Delsarte–Yudin bounds for 47 particles on the sphere S² with the Gaussian core exp(−15r²)

N = 47 classical particles lie on the unit sphere in ℝ³, and r is the chord between two. The energy E sums exp(−15r²) over all 1081 pairs, and E₀ is its minimum.

Bounds are rounded outwards (lower ones down, upper ones up). Gaps come from the printed bounds, and shares of the gap are rounded so that they add up.

With t = x·y = 1 − r²/2, a pair has f(t) = exp(30t − 30). The zonal polynomials of S² are P₁ = t, P₂ = (3t² − 1)/2, P₃ = (5t³ − 3t)/2, P₄ = (35t⁴ − 30t² + 3)/8, P₅ = (63t⁵ − 70t³ + 15t)/8, P₆ = (231t⁶ − 315t⁴ + 105t² − 5)/16, P₇ = (429t⁷ − 693t⁵ + 315t³ − 35t)/16, … By the addition theorem, each structure factor S_k = 1 + (2/47) Σ_pairs P_k(t) is a sum of squares. For h = Σ c_k P_k,
E = 1104.5 c₀ − 23.5 h(1) + Σ_pairs (f − h) + 23.5 Σ_(k≥1) c_k S_k,
so E₀ ≥ 1104.5 c₀ − 23.5 h(1) if h ≤ f and c₁, c₂, … ≥ 0.

Where should h touch f? The uniform moments are ⟨t^j⟩ = 0, 1/3, 0, 1/5, 0, 1/7, 0, 1/9, 0, … If S₁ to S_m vanished, a particle's 46 partners would have Σ t^j = 47⟨t^j⟩ − 1 = −1, 44/3, −1, 42/5, −1, 40/7, −1, 38/9, −1, … up to j = m. Rule m, the Gauss or Radau quadrature for these sums, puts w partners at each root t of a polynomial. As f's derivatives are nonnegative, its Hermite interpolant there is an h ≤ f. Each has c_k ≥ 0, and proves E₀ ≥ 23.5 Σ w f. The last column is the rule's own 1 + Σ w P_(m+1)(t), which no real configuration can make negative. The table skips some m, and its entries are calculated from the unrounded t and w.
m | polynomial | t (w) | f(t) | lower bound | S_(m+1)
1 | 46t + 1 | −0.022 (46) | 4.874×10⁻¹⁴ | 5×10⁻¹¹ | −22
2 | (t + 1)(135t − 41) | −1 (11.48), 0.304 (34.52) | 8.8×10⁻²⁷, 8.474×10⁻¹⁰ | 6×10⁻⁷ | −24
3 | 129t² + 6t − 41 | −0.587 (22.94), 0.541 (23.06) | 2.1×10⁻²¹, 1.046×10⁻⁶ | 0.0005 | −16
4 | (t + 1)(205t² − 70t − 41) | −1 (5.09), −0.308 (23.48), 0.649 (17.43) | 8.8×10⁻²⁷, 9.1×10⁻¹⁸, 2.707×10⁻⁵ | 0.01 | −17
7 | 1085t⁴ + 140t³ − 870t² − 60t + 81 | −0.866 (7.88), −0.364 (14.79), 0.294 (14.87), 0.807 (8.47) | 4.9×10⁻²⁵, 1.7×10⁻¹⁸, 6.256×10⁻¹⁰, 0.003079 | 0.612 | −9.7
9 | 1386t⁵ + 315t⁴ − 1400t³ − 210t² + 270t + 15 | −0.912 (5.25), −0.564 (10.63), −0.054 (12.72), 0.463 (10.98), 0.840 (6.42) | 1.2×10⁻²⁵, 4.1×10⁻²¹, 1.846×10⁻¹⁴, 1.008×10⁻⁷, 0.008163 | 1.231 | −6.2
10 | (t + 1)(3927t⁵ − 525t⁴ − 3570t³ + 350t² + 595t − 25) | −1 (1.2), −0.819 (6.9), −0.439 (10.56), 0.041 (11.56), 0.505 (9.8), 0.846 (5.99) | 8.8×10⁻²⁷, 2.0×10⁻²⁴, 1.8×10⁻¹⁹, 3.244×10⁻¹³, 3.526×10⁻⁷, 0.009835 | 1.384 | −3.8
11 | 2541t⁶ + 1386t⁵ − 2835t⁴ − 1260t³ + 735t² + 210t − 25 | −0.944 (3.32), −0.717 (7.21), −0.348 (9.85), 0.094 (10.6), 0.523 (9.19), 0.848 (5.83) | 4.6×10⁻²⁶, 4.2×10⁻²³, 2.7×10⁻¹⁸, 1.573×10⁻¹², 6.018×10⁻⁷, 0.01047 | 1.435 | 2.1
At m = 12, the rule has a root outside (−1, 1). Rule 11 has S₁₃ = 12, S₁₄ = −1.0, S₁₅ = −4.0, S₁₆ = 1.6, S₁₇ = −0.64.

For an explicit h of degree 7, round the nodes to −0.9, −0.9, −0.4, −0.4, 0.3, 0.3, 0.8, 0.8 (doubled where h is tangent). Calculated unrounded and shown to 5 decimals (or to one digit where that would give 0), f's divided differences are
order 0: 2×10⁻²⁵, 2×10⁻²⁵, 6×10⁻¹⁹, 6×10⁻¹⁹, 8×10⁻¹⁰, 8×10⁻¹⁰, 0.00248, 0.00248
order 1: 5×10⁻²⁴, 1×10⁻¹⁸, 2×10⁻¹⁷, 1×10⁻⁹, 2×10⁻⁸, 0.00496, 0.07436
order 2: 2×10⁻¹⁸, 3×10⁻¹⁷, 2×10⁻⁹, 3×10⁻⁸, 0.00991, 0.13881
order 3: 6×10⁻¹⁷, 1×10⁻⁹, 4×10⁻⁸, 0.00826, 0.25779
order 4: 1×10⁻⁹, 3×10⁻⁸, 0.00689, 0.20794
order 5: 3×10⁻⁸, 0.00405, 0.16755
order 6: 0.00238, 0.09617
order 7: 0.05517
h = 2×10⁻²⁵ + (5×10⁻²⁴)(t + 0.9) + (2×10⁻¹⁸)(t + 0.9)² + (6×10⁻¹⁷)(t + 0.9)²(t + 0.4) + (1×10⁻⁹)(t + 0.9)²(t + 0.4)² + (3×10⁻⁸)(t + 0.9)²(t + 0.4)²(t − 0.3) + 0.00238(t + 0.9)²(t + 0.4)²(t − 0.3)² + 0.05517(t + 0.9)²(t + 0.4)²(t − 0.3)²(t − 0.8)
= −0.00049 + 0.00037t + 0.00934t² − 0.00034t³ − 0.05448t⁴ − 0.03165t⁵ + 0.06859t⁶ + 0.05517t⁷
= 0.00153 + 0.00499 P₁ + 0.00776 P₂ + 0.0092 P₃ + 0.00893 P₄ + 0.0073 P₅ + 0.00475 P₆ + 0.00206 P₇.
Here f − h = (t + 0.9)²(t + 0.4)²(t − 0.3)²(t − 0.8)² f⁽⁸⁾(ξ)/40320 ≥ 0, h(1) = 0.04652 and E₀ ≥ 0.5.

Rule 11 violates S₁₄ ≥ 0. Linear programs go further, with h ≤ f proved in interval arithmetic.
degree | k > 11 held at S_k ≈ 0 | nearest shells t (w) with w ≥ 0.01, uncertified | lower bound | next S_k ≤ −0.002 (k ≤ 32) | seconds
14 | 14 | 0.096 (10.56), 0.523 (9.17), 0.848 (5.83) | 1.436 | S₁₅ = −5.0 | 0.07
15 | 14, 15 | 0.118 (9.65), 0.527 (8.99), 0.848 (5.81) | 1.443 | S₁₆ = −3.3 | 0.1
16 | 14, 15, 16 | 0.152 (7.9), 0.53 (8.79), 0.849 (5.79) | 1.449 | S₁₇ = −5.2 | 0.08
17 | 14, 15, 16, 17 | 0.258 (4.09), 0.539 (8.25), 0.849 (5.75) | 1.458 | S₁₈ = −4.0 | 0.1
32 | 14, 15, 16, 17, 18, 19, 20, 21, 24, 28, 29, 30, 31, 32 | 0.445 (4.97), 0.576 (4.94), 0.85 (5.67) | 1.474 | – | 0.2

The best of 1000 numerical descents has, numerically, the point group C1, 47 inequivalent sites and the Delaunay coordinations 5 (×13), 6 (×33), 7 (×1), with t from −0.998 to 0.877. Its verified energy gives 1.474 ≤ E₀ ≤ 1.599. Relative to the upper bound, the gap is 100% at degree 1, 100% at 2, 100% at 3, 99% at 4, 62% at 7, 23% at 9, 13% at 10, 10% at 11, 10% at 14, 9.8% at 15, 9.4% at 16, 8.8% at 17 and 7.8% at 32.

Of the remaining gap of 0.125, Σ (f − h) supplies 48.7% (all shares are uncertified, and from unrounded values). Here the trial's pairs are assigned to the relaxed optimum's nearest shell in t, for the first 7 of 14:
r | partners, relaxed | partners, trial | share of gap
0.548 | 5.67 | 5.79 | 45.5%
0.920 | 4.94 | 4.89 | 2.7%
1.053 | 4.97 | 3.87 | 0.1%
1.144 | 0.021 | 1.83 | under 0.1%
1.335 | 7.82 | 7.32 | 0.2%
1.478 | 3.87 | 3.62 | 0.1%
1.624 | 2.08 | 2.34 | under 0.1%
The S_k supply 51.3%, with 16.8% from those that the next table leaves out. Forbidding P_k at degree 32 adds the last column to the relative gap. A 0 means zero within the solvers' tolerance.
k | c_k | relaxed S_k | trial S_k | share of gap | loss
1 | 0.0170 | 0 | 0.00027 | 0.1% | 92%
2 | 0.0257 | 0 | 0.0014 | 0.7% | 92%
8 | 0.0130 | 0 | 0.034 | 8.4% | 46%
9 | 0.00735 | 0 | 0.030 | 4.2% | 29%
10 | 0.00328 | 0 | 0.083 | 5.1% | 13%
11 | 0.000924 | 0 | 0.35 | 6.1% | 2.9%
12 | 0 | 4.7 | 4.8 | 0% | 0
13 | 0 | 6.1 | 4.7 | 0% | 0
14 | 0.000377 | 0 | 0.24 | 1.7% | 0.65%
16 | 0.000854 | 0 | 0.51 | 8.2% | 1.1%

No slack term can exceed the gap, so a ground state has every r ≥ 0.31 (by interval bounds on the last f − h; the trial's least is 0.496) and S₁ ≤ 0.125/(23.5c₁) ≤ 0.32, or |Σx| ≤ 3.9.